A lower bound from an effective Hamiltonian: one C–O σ bond and one O–H σ bond of glycolic acid with its O1–H6 bond stretched to 1.50 Å

Glycolic acid (C₂H₄O₃, SMILES OCC(=O)O, with its heavy atoms numbered from the left), with its O1–H6 bond stretched from 0.97 to 1.50 Å. Bond lengths in Å: O1–C2 1.40. We keep 4 electrons in 4 localized RHF/6-31G orbitals, and freeze the other 36. Filled in the mean field: 1 = σ(O1–C2), 2 = σ(O1–H6). Empty: 3 = σ*(O1–H6), 4 = σ*(O1–C2).
H = Σ h_pq E_pq + ½ Σ (pq|rs) (E_pq E_rs − δ_qr E_ps), where E_pq = a†_p↑ a_q↑ + a†_p↓ a_q↓. It is defined by these rounded integrals, in millihartree, with h_pq = h_qp and (pq|rs) = (qp|rs) = (rs|pq). Any others are small, and are set to zero.
h11 = −2717, h22 = −2259, h33 = −1533, h44 = −1560, h12 = −242, h13 = 25, h14 = −317, h23 = −386, h24 = −56, h34 = −12
(11|11) = 784, (11|22) = 517, (11|33) = 406, (11|44) = 692, (22|22) = 642, (22|33) = 550, (22|44) = 469, (33|33) = 590, (33|44) = 373, (44|44) = 669
(12|12) = 36, (13|13) = 22, (14|14) = 184, (23|23) = 172, (24|24) = 20, (34|34) = 13
(11|12) = 43, (11|13) = −30, (11|14) = 82, (11|23) = 153, (11|24) = 26, (11|34) = −14, (22|12) = 35, (22|13) = 12, (22|14) = 129, (22|23) = 97, (22|24) = 14, (22|34) = −5, (33|12) = 6, (33|13) = 21, (33|14) = 92, (33|23) = −27, (33|24) = 1, (33|34) = −8, (44|12) = 31, (44|13) = −27, (44|14) = 33, (44|23) = 137, (44|24) = 20, (44|34) = −14
(12|13) = 18, (12|14) = 11, (12|23) = 20, (12|24) = 21, (12|34) = 15, (13|14) = −7, (13|23) = −24, (13|24) = 12, (13|34) = 14, (14|23) = 69, (14|24) = 4, (14|34) = −14, (23|24) = 11, (23|34) = −9, (24|34) = 13

The aim is a lower bound on the lowest singlet level from a small matrix. The search is for the few configurations that have to be treated exactly. The exact low levels and their states were computed first, by diagonalization. No proof relies on them, but they were used to pose the problem, and help to choose where to start, which bounds to try or keep and when to stop. A ket such as |2ud0⟩ is the normalized, spin-adapted configuration with those occupations n1, n2, …, where u and d are single electrons that raise and lower the running spin by ½ (Condon–Shortley phases, creators in orbital order). Numbers are shown rounded, so 0.00 need not be exactly zero, and bounds are rounded outwards. Any number whose inputs aren't all shown comes from unrounded values, and a list of the lowest or largest may stop within a tie.

Setting up
E₁ ≤ E₂ ≤ … are the levels of H on the 20 singlet configurations of 4 electrons.
Measure energies from ⟨2200|H|2200⟩ = 2h11 + 2h22 + (11|11) + (22|22) + 4(11|22) − 2(12|12) = −2·2717 − 2·2259 + 784 + 642 + 4·517 − 2·36 = −6530. The mean field of |2200⟩, F_pq = h_pq + Σ_r n_r [(pq|rr) − ½(pr|rq)], has F11 = −935, F22 = −619, F33 = 185, F44 = 558, F12 = −164 and F34 = −54, with the rest at most 2 in size.
The lowest diagonal energies:
  |2200⟩ at 0
  ⟨2ud0|H|2ud0⟩ = F33 − F22 − (22|33) + 2(23|23) = 185 + 619 − 550 + 2·172 = 598 (σ(O1–H6) → σ*(O1–H6))
  ⟨2u0d|H|2u0d⟩ = F44 − F22 − (22|44) + 2(24|24) = 558 + 619 − 469 + 2·20 = 748 (σ(O1–H6) → σ*(O1–C2))
  ⟨u2d0|H|u2d0⟩ = F33 − F11 − (11|33) + 2(13|13) = 185 + 935 − 406 + 2·22 = 758 (σ(O1–C2) → σ*(O1–H6))
  |2020⟩ at 984, |20ud⟩ at 1163

Round 1
Gershgorin's theorem, with positive weights w, comes from a square (w_g c_f ± w_f c_g)² in the amplitudes of each two coupled configurations. Outside a chosen model space, it puts H above the diagonal matrix G_f = H_ff − R_f/w_f, with R_f = Σ |H_fg| w_g over the others outside. If the model space has m configurations, then by min-max level m + 1 is at least the lowest row G_f.
Take |2200⟩ as the model space. To reach a target t, start at w = 1 and keep raising each weight to the first whole number above R_f/(H_ff − t).
Take the target t = 0.5 H_ff − 230, the best for the fold below of ten that were tried, each raised by bisection as far as limited weights allow. Six rows fall short, the worst needing 926/529 = 1.75 for |2ud0⟩, 1025/722 = 1.4 for |2020⟩ and 1375/889 = 1.5 for |udud⟩. The weights settle at 36 for |2ud0⟩; 30 for |2020⟩; 27 for |udud⟩; 23 for |u2d0⟩; 22 for |uudd⟩; 21 for |ud20⟩; 20 for |u20d⟩; 8 to 19 for 12 more. For example:
  |2ud0⟩: 598 − (177·30 to |2020⟩ + 184·14 to |0ud2⟩ + 10886 to 14 others)/36 = 77
Solving numerically puts the best energy e for the fold below near −139. For comparison, first take e = 0.
Let i and j run over a model space, and on the span of the other configurations let H be at least a diagonal matrix with entries b_f > e. Completing the square in their amplitudes folds them into the effective Hamiltonian M_ij = H_ij − Σ_f H_if H_fj/(b_f − e) (Löwdin's partitioning). As H − e has no more negative eigenvalues than M − e, and M falls as e rises, level k is at least the lesser of e and M's k-th eigenvalue.
Fold into |2200⟩, with b_f = 0.5 H_ff − 230 and e = 0. The largest terms:
  |2020⟩: coupling 172; H_ff = 984, b_f − e = 262
  |uudd⟩: coupling 99; H_ff = 1618, b_f − e = 579
  |udud⟩: coupling −81; H_ff = 1318, b_f − e = 429
  |0202⟩: coupling 184; H_ff = 2039, b_f − e = 789.5
Then:
  M11 = 0 − 172²/262 − 184²/789.5 − 99²/579 − … = −192.7
So E₁ ≥ −192.7. As e falls from 0, M rises at the rate Σ H_1f²/(b_f − e)² = 0.56 at first, so the two meet below −193/1.56 = −123, rounded up.
Fold into |2200⟩, with b_f = 0.5 H_ff − 230 and e = −139. The largest terms:
  |2020⟩: coupling 172; H_ff = 984, b_f − e = 401
  |uudd⟩: coupling 99; H_ff = 1618, b_f − e = 718
  |udud⟩: coupling −81; H_ff = 1318, b_f − e = 568
  |0202⟩: coupling 184; H_ff = 2039, b_f − e = 928.5
Then:
  M11 = 0 − 172²/401 − 184²/928.5 − 99²/718 − … = −139.04
So E₁ ≥ −139.1.
A configuration with the coupling v to M's eigenvector costs the bound v²/(b_f − e), against a second-order estimate of v²/(H_ff − e). Moving it into the model space should save about the difference, but moving in a low configuration may instead raise every b_f.
Candidates:
  |2ud0⟩: H_ff = 598, v = −1.4, cost 0.010, estimate 0.003
  |2020⟩: H_ff = 984, v = 172, cost 74, estimate 26
  |u2d0⟩: H_ff = 758, v = −1.4, cost 0.007, estimate 0.002
  |0202⟩: H_ff = 2039, v = 184, cost 36, estimate 16
Moving in each one, with a new scan of the targets for each:
  |2ud0⟩, with t = 350: E₁ ≥ −121.6
  |2020⟩, with t = 0.6 H_ff − 270: E₁ ≥ −93.7
  |u2d0⟩, with t = 0.5 H_ff − 180: E₁ ≥ −129.2
  |0202⟩, with t = 0.3 H_ff + 10: E₁ ≥ −115.1

Round 2
Take |2200⟩ and |2020⟩ as the model space.
Take the target t = 0.6 H_ff − 270. Six rows fall short, the worst needing 749/509 = 1.5 for |2ud0⟩, 856/738 = 1.2 for |u20d⟩ and 1336/797 = 1.7 for |udud⟩. The weights settle at 26 for |udud⟩; 24 for |2ud0⟩; 19 for |u20d⟩ and |uudd⟩; 17 for |u2d0⟩, |20ud⟩ and |u02d⟩; 8 to 16 for 11 more. For example:
  |udud⟩: 1318 − (272·19 to |uudd⟩ + 215·17 to |20ud⟩ + 11459 to 15 others)/26 = 538
Fold into |2200⟩ and |2020⟩, with b_f = 0.6 H_ff − 270 and e = −93.7. The largest terms:
  |2ud0⟩: couplings −1.4, −177; H_ff = 598, b_f − e = 182.5
  |ud20⟩: couplings 34, −231; H_ff = 1349, b_f − e = 633
  |uudd⟩: couplings 99, 120; H_ff = 1618, b_f − e = 794.5
  |0202⟩: couplings 184, 0; H_ff = 2039, b_f − e = 1047
  |0022⟩: couplings 0, 184; H_ff = 3069, b_f − e = 1665
Then:
  M11 = 0 − 184²/1047 − 99²/794.5 − 81²/614.5 − … = −58.6
  M22 = 984 − 177²/182.5 − 231²/633 − 184²/1665 − … = 668.7
  M12 = 172 − 99·120/794.5 + 34·231/633 − 81·39/614.5 + … = 163.5
M's lower triangle:
  |2200⟩: −58.6
  |2020⟩: 163.48, 668.69
Its eigenvalues are −93.7 and 703.7. So E₁ ≥ −93.7.
The eigenvector for E₁ is (0.98, −0.21). Candidates:
  |2ud0⟩: H_ff = 598, v = 35.7, cost 7.0, estimate 1.8
  |u2d0⟩: H_ff = 758, v = 4.5, cost 0.074, estimate 0.024
  |ud20⟩: H_ff = 1349, v = 81.5, cost 10, estimate 4.6
  |0202⟩: H_ff = 2039, v = 180, cost 31, estimate 15
Moving in each pair, with a new scan of the targets for each:
  |2ud0⟩ and |u2d0⟩, with t = 530: E₁ ≥ −79.5
  |2ud0⟩ and |ud20⟩, with t = 520: E₁ ≥ −78.0
  |2ud0⟩ and |0202⟩, with t = 0.5 H_ff − 10: E₁ ≥ −69.1
  |u2d0⟩ and |ud20⟩, with t = 390: E₁ ≥ −79.8
  |u2d0⟩ and |0202⟩, with t = 0.5 H_ff − 60: E₁ ≥ −72.9
  |ud20⟩ and |0202⟩, with t = 0.5 H_ff − 80: E₁ ≥ −67.9

Round 3
Take |2200⟩, |2020⟩, |ud20⟩ and |0202⟩ as the model space.
Take the target t = 0.5 H_ff − 80. Six rows fall short, the worst needing 737/379 = 1.9 for |2ud0⟩, 781/664.5 = 1.2 for |u20d⟩ and 1239/739 = 1.7 for |udud⟩. The weights settle at 34 for |2ud0⟩; 26 for |udud⟩; 23 for |u20d⟩; 21 for |2u0d⟩; 19 for |20ud⟩; 5 to 18 for 11 more. For example:
  |2ud0⟩: 598 − (123·23 to |u20d⟩ + 184·14 to |0ud2⟩ + 7287 to 12 others)/34 = 225
Fold into |2200⟩, |2020⟩, |ud20⟩ and |0202⟩, with b_f = 0.5 H_ff − 80 and e = −67.9. The largest terms:
  |2ud0⟩: couplings −1.4, −177, 12, 0; H_ff = 598, b_f − e = 287
  |u2d0⟩: couplings −1.4, −28, 199, −20; H_ff = 758, b_f − e = 367
  |uudd⟩: couplings 99, 120, 22, 120; H_ff = 1618, b_f − e = 797
  |ud02⟩: couplings −5.7, 0, 13, −211; H_ff = 1774, b_f − e = 875
  |0220⟩: couplings 22, 36, −242, 13; H_ff = 2034, b_f − e = 1005
  |0022⟩: couplings 0, 184, 5.7, 172; H_ff = 3069, b_f − e = 1522
Then:
  M11 = 0 − 99²/797 − 81²/647 − 22²/1005 − … = −23.9
  M22 = 984 − 177²/287 − 184²/1522 − 120²/797 − … = 814.1
  M33 = 1349 − 199²/367 − 242²/1005 − 58²/647 − … = 1173.0
  M44 = 2039 − 211²/875 − 172²/1522 − 120²/797 − … = 1930.4
  M24 = 0 − 184·172/1522 − 120·120/797 − 39·39/647 + … = −44.8
M's lower triangle:
  |2200⟩: −23.9
  |2020⟩: 151.8, 814.1
  |ud20⟩: 29.1, −205.75, 1173.0
  |0202⟩: 161.3, −44.8, 7.8, 1930.4
Its eigenvalues are −67.9, 749.6, 1267.0 and 1944.9. So E₁ ≥ −67.9.
The eigenvector for E₁ is (0.98, −0.18, −0.05, −0.08). Candidates:
  |2ud0⟩: H_ff = 598, v = 31, cost 3.3, estimate 1.4
  |u2d0⟩: H_ff = 758, v = −5.1, cost 0.070, estimate 0.031
  |uudd⟩: H_ff = 1618, v = 63, cost 5.0, estimate 2.4
  |udud⟩: H_ff = 1318, v = −66, cost 6.7, estimate 3.1
Moving in each pair, with a new scan of the targets for each, but keeping equal weights where they do nearly as well:
  |2ud0⟩ and |u2d0⟩, with t = 480: E₁ ≥ −63.60
  |2ud0⟩ and |uudd⟩, with t = 0.7 H_ff − 180: E₁ ≥ −60.52
  |2ud0⟩ and |udud⟩, with equal weights: E₁ ≥ −58.64
  |u2d0⟩ and |uudd⟩, with t = 330: E₁ ≥ −61.65
  |u2d0⟩ and |udud⟩, with t = 420: E₁ ≥ −59.91
  |uudd⟩ and |udud⟩, with t = 380: E₁ ≥ −59.86

Round 4
Take |2200⟩, |2020⟩, |ud20⟩, |0202⟩, |2ud0⟩ and |udud⟩ as the model space. Equal weights give:
  |2u0d⟩: 748 − (141 to |u20d⟩ + 115 to |ud02⟩ + 52 to |20ud⟩ + 139.4 to 8 others) = 300.6
  |u2d0⟩: 758 − (71 to |0220⟩ + 54 to |u20d⟩ + 45 to |0u2d⟩ + 111 to 8 others) = 477
The other 12 rows are at least 526. So E₇ ≥ 300.
Fold into |2200⟩, |2020⟩, |ud20⟩, |0202⟩, |2ud0⟩ and |udud⟩, with b_f = G_f and e = −58.64. The largest terms:
  |20ud⟩: couplings 16, −58, 18, 0, −23, −215; H_ff = 1163, b_f − e = 759
  |u2d0⟩: couplings −1.4, −28, 199, −20, 110, 33; H_ff = 758, b_f − e = 536
  |u20d⟩: couplings 2.8, 0, 9, −66, 123, 16; H_ff = 1169, b_f − e = 585
  |uudd⟩: couplings 99, 120, 22, 120, −34, −272; H_ff = 1618, b_f − e = 1103
  |ud02⟩: couplings −5.7, 0, 13, −211, 14, −66; H_ff = 1774, b_f − e = 1288
  |0220⟩: couplings 22, 36, −242, 13, −25, 18; H_ff = 2034, b_f − e = 1811
  |02ud⟩: couplings −9.9, 0, −39, −66, −11, −226; H_ff = 1793, b_f − e = 1385
Then:
  M11 = 0 − 99²/1103 − 16²/759 − 20²/1433 − … = −9.82
  M22 = 984 − 184²/2507 − 120²/1103 − 92²/1270 − … = 943.31
  M33 = 1349 − 199²/536 − 242²/1811 − 39²/1385 − … = 1239.71
  M44 = 2039 − 211²/1288 − 120²/1103 − 172²/2507 − … = 1965.19
  M35 = 12 − 199·110/536 − 242·25/1811 − 9·123/585 + … = −35.11
M's lower triangle:
  |2200⟩: −9.82
  |2020⟩: 161.75, 943.31
  |ud20⟩: 34.74, −217.57, 1239.71
  |0202⟩: 171.45, −28.21, 7.50, 1965.19
  |2ud0⟩: 1.75, −160.52, −35.11, 26.12, 513.63
  |udud⟩: −54.41, −9.59, −60.67, −19.32, −6.40, 1126.64
Its lowest eigenvalues are −58.63, 452.38, 907.87, 1127.95 and 1367.38. So E₁ ≥ −58.64.
The eigenvector for E₁ is (0.98, −0.18, −0.06, −0.08, −0.05, 0.04). Candidates:
  |2u0d⟩: H_ff = 748, v = 6.45, cost 0.12, estimate 0.052
  |20ud⟩: H_ff = 1163, v = 17.5, cost 0.40, estimate 0.25
  |u2d0⟩: H_ff = 758, v = −10.2, cost 0.19, estimate 0.13
  |uudd⟩: H_ff = 1618, v = 55, cost 2.7, estimate 1.8
  |0022⟩: H_ff = 3069, v = −51, cost 1.0, estimate 0.83
Moving in each pair, with a new scan of the targets for each, but keeping equal weights where they do nearly as well:
  |2u0d⟩ and |20ud⟩, with equal weights: E₁ ≥ −58.25
  |2u0d⟩ and |u2d0⟩, with t = 940: E₁ ≥ −58.20
  |2u0d⟩ and |uudd⟩, with equal weights: E₁ ≥ −57.76
  |2u0d⟩ and |0022⟩, with equal weights: E₁ ≥ −58.18
  |20ud⟩ and |u2d0⟩, with equal weights: E₁ ≥ −58.28
  |20ud⟩ and |uudd⟩, with equal weights: E₁ ≥ −57.77
  |20ud⟩ and |0022⟩, with equal weights: E₁ ≥ −58.05
  |u2d0⟩ and |uudd⟩, with equal weights: E₁ ≥ −57.80
  |u2d0⟩ and |0022⟩, with equal weights: E₁ ≥ −58.24
  |uudd⟩ and |0022⟩, with equal weights: E₁ ≥ −57.62

Round 5
Take |2200⟩, |2020⟩, |ud20⟩, |0202⟩, |2ud0⟩, |udud⟩, |uudd⟩ and |0022⟩ as the model space. Equal weights give:
  |2u0d⟩: 748 − (141 to |u20d⟩ + 115 to |ud02⟩ + 52 to |20ud⟩ + 132.1 to 7 others) = 307.9
  |u2d0⟩: 758 − (71 to |0220⟩ + 54 to |u20d⟩ + 45 to |0u2d⟩ + 104 to 7 others) = 484
The other 10 rows are at least 541. So E₉ ≥ 307.
Fold into |2200⟩, |2020⟩, |ud20⟩, |0202⟩, |2ud0⟩, |udud⟩, |uudd⟩ and |0022⟩, with b_f = G_f and e = −57.62. The largest terms:
  |20ud⟩: couplings 16, −58, 18, 0, −23, −215, 34, 9.9; H_ff = 1163, b_f − e = 802
  |u2d0⟩: couplings −1.4, −28, 199, −20, 110, 33, 7.3, 0; H_ff = 758, b_f − e = 542
  |u20d⟩: couplings 2.8, 0, 9, −66, 123, 16, −15, 0; H_ff = 1169, b_f − e = 599
  |ud02⟩: couplings −5.7, 0, 13, −211, 14, −66, −22, −34; H_ff = 1774, b_f − e = 1343
  |u02d⟩: couplings 0, −92, −8, 0, 126, 93, −173, −161; H_ff = 2176, b_f − e = 1603
  |0220⟩: couplings 22, 36, −242, 13, −25, 18, −21, 20; H_ff = 2034, b_f − e = 1851
  |02ud⟩: couplings −9.9, 0, −39, −66, −11, −226, −34, −16; H_ff = 1793, b_f − e = 1434
  |0ud2⟩: couplings 0, 0, 14, −40, 184, 49, −103, −215; H_ff = 2660, b_f − e = 2120
Then:
  M11 = 0 − 16²/802 − 20²/1475 − 22²/1851 − … = −0.95
  M22 = 984 − 92²/1603 − 58²/802 − 28²/542 − … = 971.44
  M33 = 1349 − 199²/542 − 242²/1851 − 39²/1434 − … = 1241.83
  M44 = 2039 − 211²/1343 − 66²/599 − 66²/1434 − … = 1991.82
  M35 = 12 − 199·110/542 − 242·25/1851 − 9·123/599 + … = −35.15
M's lower triangle:
  |2200⟩: −0.95
  |2020⟩: 172.40, 971.44
  |ud20⟩: 36.67, −214.943, 1241.83
  |0202⟩: 182.21, −2.59, 10.07, 1991.82
  |2ud0⟩: −1.33, −166.092, −35.15, 21.39, 521.045
  |udud⟩: −78.92, −45.57, −66.38, −53.79, 5.19, 1202.82
  |uudd⟩: 98.38, 113.14, 15.68, 111.82, −8.69, −257.72, 1590.16
  |0022⟩: −0.98, 175.09, 8.69, 161.36, 32.01, −69.62, 69.72, 3028.57
Its lowest eigenvalues are −57.62, 455.115, 911.11, 1067.97 and 1368.87. So E₁ ≥ −57.62.

A trial state for E₁
Let ψ be the normalized lowest state in a trial space of selected configurations, with the mean μ (an upper bound), the residual r = (H − μ)ψ and the variance σ² = |r|². Select |2200⟩, |2020⟩, |ud20⟩, |0202⟩, |2ud0⟩, |udud⟩, |uudd⟩ and |0022⟩. Then μ = −56.0 and σ² = 2040. Here ψ = 0.98|2200⟩ − 0.18|2020⟩ − 0.08|0202⟩ − 0.05|ud20⟩ − 0.05|2ud0⟩ + 0.04|udud⟩ − 0.03|uudd⟩ + ….
The largest |r| are 29 on |0220⟩, 18 on |u02d⟩ and 15 on |20ud⟩. Add all above 10, and then any whose new residuals are above it, which takes the trial space from eight to 14 configurations. Then μ = −57.0 and σ² = 225.

Result
So E₁ lies in [−57.62, −57], a window of 0.62. Diagonalization gives E₁ = −57.210 and E₂ = 428 (computed).

A second case: one C–O σ bond and one O–H σ bond of glycolic acid with its O1–H6 bond stretched to 2.10 Å

Glycolic acid (C₂H₄O₃, SMILES OCC(=O)O, with its heavy atoms numbered from the left), with its O1–H6 bond stretched from 0.97 to 2.10 Å. Bond lengths in Å: O1–C2 1.40. We keep 4 electrons in 4 localized RHF/6-31G orbitals, and freeze the other 36. Filled in the mean field: 1 = σ(O1–C2), 2 = σ(O1–H6). Empty: 3 = σ*(O1–H6), 4 = σ*(O1–C2).
Now H has these integrals:
h11 = −2661, h22 = −1970, h33 = −1322, h44 = −1533, h12 = −172, h13 = 53, h14 = −305, h23 = −426, h24 = −42, h34 = 2
(11|11) = 779, (11|22) = 505, (11|33) = 330, (11|44) = 693, (22|22) = 557, (22|33) = 430, (22|44) = 467, (33|33) = 525, (33|44) = 311, (44|44) = 670
(12|12) = 37, (13|13) = 17, (14|14) = 185, (23|23) = 157, (24|24) = 19, (34|34) = 10
(11|12) = 34, (11|13) = −34, (11|14) = 77, (11|23) = 163, (11|24) = 17, (11|34) = −12, (22|12) = 28, (22|13) = −2, (22|14) = 124, (22|23) = 118, (22|24) = 14, (22|34) = −6, (33|12) = 2, (33|13) = 18, (33|14) = 64, (33|23) = −58, (33|24) = 1, (33|34) = −5, (44|12) = 27, (44|13) = −30, (44|14) = 41, (44|23) = 148, (44|24) = 14, (44|34) = −10
(12|13) = 17, (12|14) = 6, (12|23) = 14, (12|24) = 20, (12|34) = 14, (13|14) = −8, (13|23) = −23, (13|24) = 11, (13|34) = 10, (14|23) = 67, (14|24) = 8, (14|34) = −12, (23|24) = 9, (23|34) = −6, (24|34) = 11

The aim is a lower bound on the lowest singlet level from a small matrix. The search is for the few configurations that have to be treated exactly. Again the exact levels and states were used to pose the problem, and help to choose where to start, which bounds to try or keep and when to stop.

Setting up
E₁ ≤ E₂ ≤ … are the levels of H on the 20 singlet configurations of 4 electrons.
Measure energies from ⟨2200|H|2200⟩ = 2h11 + 2h22 + (11|11) + (22|22) + 4(11|22) − 2(12|12) = −2·2661 − 2·1970 + 779 + 557 + 4·505 − 2·37 = −5980. The mean field of |2200⟩ has F11 = −909, F22 = −440, F33 = 24, F44 = 583, F12 = −110 and F34 = −35, with the rest at most 1 in size.
The lowest diagonal energies:
  |2200⟩ at 0
  ⟨2ud0|H|2ud0⟩ = F33 − F22 − (22|33) + 2(23|23) = 24 + 440 − 430 + 2·157 = 348 (σ(O1–H6) → σ*(O1–H6))
  ⟨2u0d|H|2u0d⟩ = F44 − F22 − (22|44) + 2(24|24) = 583 + 440 − 467 + 2·19 = 594 (σ(O1–H6) → σ*(O1–C2))
  |2020⟩ at 604

Round 1
Take |2200⟩ as the model space.
Take the target t = 0.4 H_ff − 260, the best for the fold below of ten that were tried, each raised by bisection as far as limited weights allow. Five rows fall short, the worst needing 959/469 = 2.0 for |2ud0⟩, 1028/622 = 1.7 for |2020⟩ and 1179/913 = 1.3 for |udud⟩. The weights settle at 31 for |2ud0⟩; 27 for |2020⟩; 15 for |udud⟩, |uudd⟩ and |u02d⟩; 12 for |u2d0⟩; 11 for |ud20⟩; 3 to 10 for 12 more. For example:
  |2ud0⟩: 348 − (247.5·27 to |2020⟩ + 123·15 to |u02d⟩ + 5939 to 14 others)/31 = −119
Fold into |2200⟩, with b_f = 0.4 H_ff − 260 and e = −211. This e is a round value near the best one, which was found numerically. The largest terms:
  |2020⟩: coupling 157; H_ff = 604, b_f − e = 193
  |uudd⟩: coupling 97; H_ff = 1372, b_f − e = 500
  |udud⟩: coupling −78; H_ff = 1088, b_f − e = 386
  |0202⟩: coupling 185; H_ff = 2031, b_f − e = 763
Then:
  M11 = 0 − 157²/193 − 185²/763 − 97²/500 − … = −212.24
So E₁ ≥ −212.3.
Candidates:
  |2ud0⟩: H_ff = 348, v = 1.4, cost 0.022, estimate 0.004
  |2020⟩: H_ff = 604, v = 157, cost 128, estimate 30
  |uudd⟩: H_ff = 1372, v = 97, cost 19, estimate 5.9
  |0202⟩: H_ff = 2031, v = 185, cost 45, estimate 15
Moving in each pair, with a new scan of the targets for each:
  |2ud0⟩ and |2020⟩, with t = 0.6 H_ff − 210: E₁ ≥ −109.9
  |2ud0⟩ and |uudd⟩, with t = 330: E₁ ≥ −124.4
  |2ud0⟩ and |0202⟩, with t = 260: E₁ ≥ −151.4
  |2020⟩ and |uudd⟩, with t = 170: E₁ ≥ −111.0
  |2020⟩ and |0202⟩, with t = 140: E₁ ≥ −111.4
  |uudd⟩ and |0202⟩, with t = 0: E₁ ≥ −147.4

Round 2
Take |2200⟩, |2ud0⟩ and |2020⟩ as the model space.
Take the target t = 0.6 H_ff − 210. Five rows fall short, the worst needing 1091/645 = 1.7 for |udud⟩, 1050/759 = 1.4 for |uudd⟩ and 1097/930 = 1.2 for |u02d⟩. The weights settle at 40 for |udud⟩; 35 for |uudd⟩; 28 for |u02d⟩; 27 for |20ud⟩; 19 for |2u0d⟩, |u2d0⟩ and |u20d⟩; 9 to 18 for 10 more. For example:
  |udud⟩: 1088 − (265·35 to |uudd⟩ + 144·27 to |20ud⟩ + 12451 to 14 others)/40 = 448
Fold into |2200⟩, |2ud0⟩ and |2020⟩, with b_f = 0.6 H_ff − 210 and e = −109.9. The largest terms:
  |ud20⟩: couplings 33, −7, −157; H_ff = 1118, b_f − e = 571
  |uudd⟩: couplings 97, −61, 116; H_ff = 1372, b_f − e = 723
  |u02d⟩: couplings 0, 123, −156; H_ff = 1800, b_f − e = 980
  |0202⟩: couplings 185, 0, 0; H_ff = 2031, b_f − e = 1118.5
  |0ud2⟩: couplings 0, 185, 0; H_ff = 2406, b_f − e = 1343.5
Then:
  M11 = 0 − 185²/1118.5 − 97²/723 − 78²/553 − … = −58.0
  M22 = 348 − 185²/1343.5 − 120²/601 − 123²/980 − … = 257.1
  M33 = 604 − 157²/571 − 156²/980 − 185²/1513 − … = 486.6
  M23 = −247.5 + 123·156/980 + 61·116/723 + 62·20/282 + … = −213.3
  M12 = 1.4 + 97·61/723 + 78·49/553 + 13·19/348 + … = 17.5
M's lower triangle:
  |2200⟩: −57.984
  |2ud0⟩: 17.49, 257.1
  |2020⟩: 145.1, −213.3, 486.57
Its eigenvalues are −109.85, 161.7 and 633.8. So E₁ ≥ −109.9.
The eigenvector for E₁ is (0.93, −0.22, −0.30). Candidates:
  |2u0d⟩: H_ff = 594, v = 5.0, cost 0.098, estimate 0.036
  |u2d0⟩: H_ff = 637, v = −6.37, cost 0.14, estimate 0.054
  |ud20⟩: H_ff = 1118, v = 79, cost 11, estimate 5.1
  |udud⟩: H_ff = 1088, v = −71, cost 9.2, estimate 4.2
  |0202⟩: H_ff = 2031, v = 171, cost 26, estimate 14
Moving in each pair, with a new scan of the targets for each, but keeping equal weights where they do nearly as well:
  |2u0d⟩ and |u2d0⟩, with t = 430: E₁ ≥ −106.6
  |2u0d⟩ and |ud20⟩, with t = 0.6 H_ff − 170: E₁ ≥ −103.6
  |2u0d⟩ and |udud⟩, with equal weights: E₁ ≥ −93.4
  |2u0d⟩ and |0202⟩, with t = 0.5 H_ff − 40: E₁ ≥ −94.0
  |u2d0⟩ and |ud20⟩, with t = 430: E₁ ≥ −102.5
  |u2d0⟩ and |udud⟩, with equal weights: E₁ ≥ −91.8
  |u2d0⟩ and |0202⟩, with t = 0.4 H_ff + 90: E₁ ≥ −95.6
  |ud20⟩ and |udud⟩, with equal weights: E₁ ≥ −89.8
  |ud20⟩ and |0202⟩, with t = 0.4 H_ff + 90: E₁ ≥ −89.7
  |udud⟩ and |0202⟩, with t = 0.7 H_ff − 170: E₁ ≥ −84.9

Round 3
Take |2200⟩, |2ud0⟩, |2020⟩, |udud⟩ and |0202⟩ as the model space.
Take the target t = 0.7 H_ff − 170. Eight rows fall short, the worst needing 479/361 = 1.3 for |u2d0⟩, 594/505 = 1.2 for |ud20⟩ and 972/710 = 1.4 for |u02d⟩. The weights settle at 26 for |u02d⟩; 25 for |u2d0⟩; 23 for |uudd⟩; 22 for |ud20⟩; 21 for |u20d⟩; 8 to 19 for 10 more. For example:
  |u02d⟩: 1800 − (233·23 to |uudd⟩ + 206·16 to |0022⟩ + 9423 to 12 others)/26 = 1105
Fold into |2200⟩, |2ud0⟩, |2020⟩, |udud⟩ and |0202⟩, with b_f = 0.7 H_ff − 170 and e = −84.9. The largest terms:
  |20ud⟩: couplings 13, −19, −27, −144, 0; H_ff = 747, b_f − e = 438
  |ud20⟩: couplings 33, −7, −157, −30, 0; H_ff = 1118, b_f − e = 697.5
  |uudd⟩: couplings 97, −61, 116, −265, 116; H_ff = 1372, b_f − e = 875
  |u02d⟩: couplings 0, 123, −156, 126, 0; H_ff = 1800, b_f − e = 1175
  |0ud2⟩: couplings 0, 185, 0, 54, −33; H_ff = 2406, b_f − e = 1599
  |0022⟩: couplings 0, 0, 185, −78, 157; H_ff = 2689, b_f − e = 1797
Then:
  M11 = 0 − 97²/875 − 33²/697.5 − 19²/925 − … = −13.5
  M22 = 348 − 185²/1599 − 120²/733 − 123²/1175 − … = 276.9
  M33 = 604 − 157²/697.5 − 156²/1175 − 185²/1797 − … = 509.2
  M44 = 1088 − 265²/875 − 144²/438 − 152²/1092 − … = 909.9
  M24 = 49.5 − 61·265/875 − 123·126/1175 − 19·144/438 + … = 0.5
M's lower triangle:
  |2200⟩: −13.5
  |2ud0⟩: 8.92, 276.88
  |2020⟩: 151.6, −222.08, 509.17
  |udud⟩: −45.7, 0.5, 6.9, 909.9
  |0202⟩: 169.4, 23.9, −33.7, −4.2, 1974.8
Its eigenvalues are −84.9, 173.15, 667.0, 912.0 and 1989.9. So E₁ ≥ −84.9.

A trial state for E₁
Select |2200⟩, |2ud0⟩, |2020⟩, |udud⟩ and |0202⟩. Then μ = −68.2 and σ² = 14900. Here ψ = 0.94|2200⟩ − 0.28|2020⟩ − 0.18|2ud0⟩ − 0.08|0202⟩ + 0.06|udud⟩.
The largest |r| are 74 on |ud20⟩, 69 on |0022⟩ and 44 on |uudd⟩. Add all above 20, and then any whose new residuals are above it, which takes the trial space from five to 11 configurations. Then μ = −77.57 and σ² = 1290.

Result
So E₁ lies in [−84.9, −77.5], a window of 7.4. Diagonalization gives E₁ = −79.03 and E₂ = 178 (computed).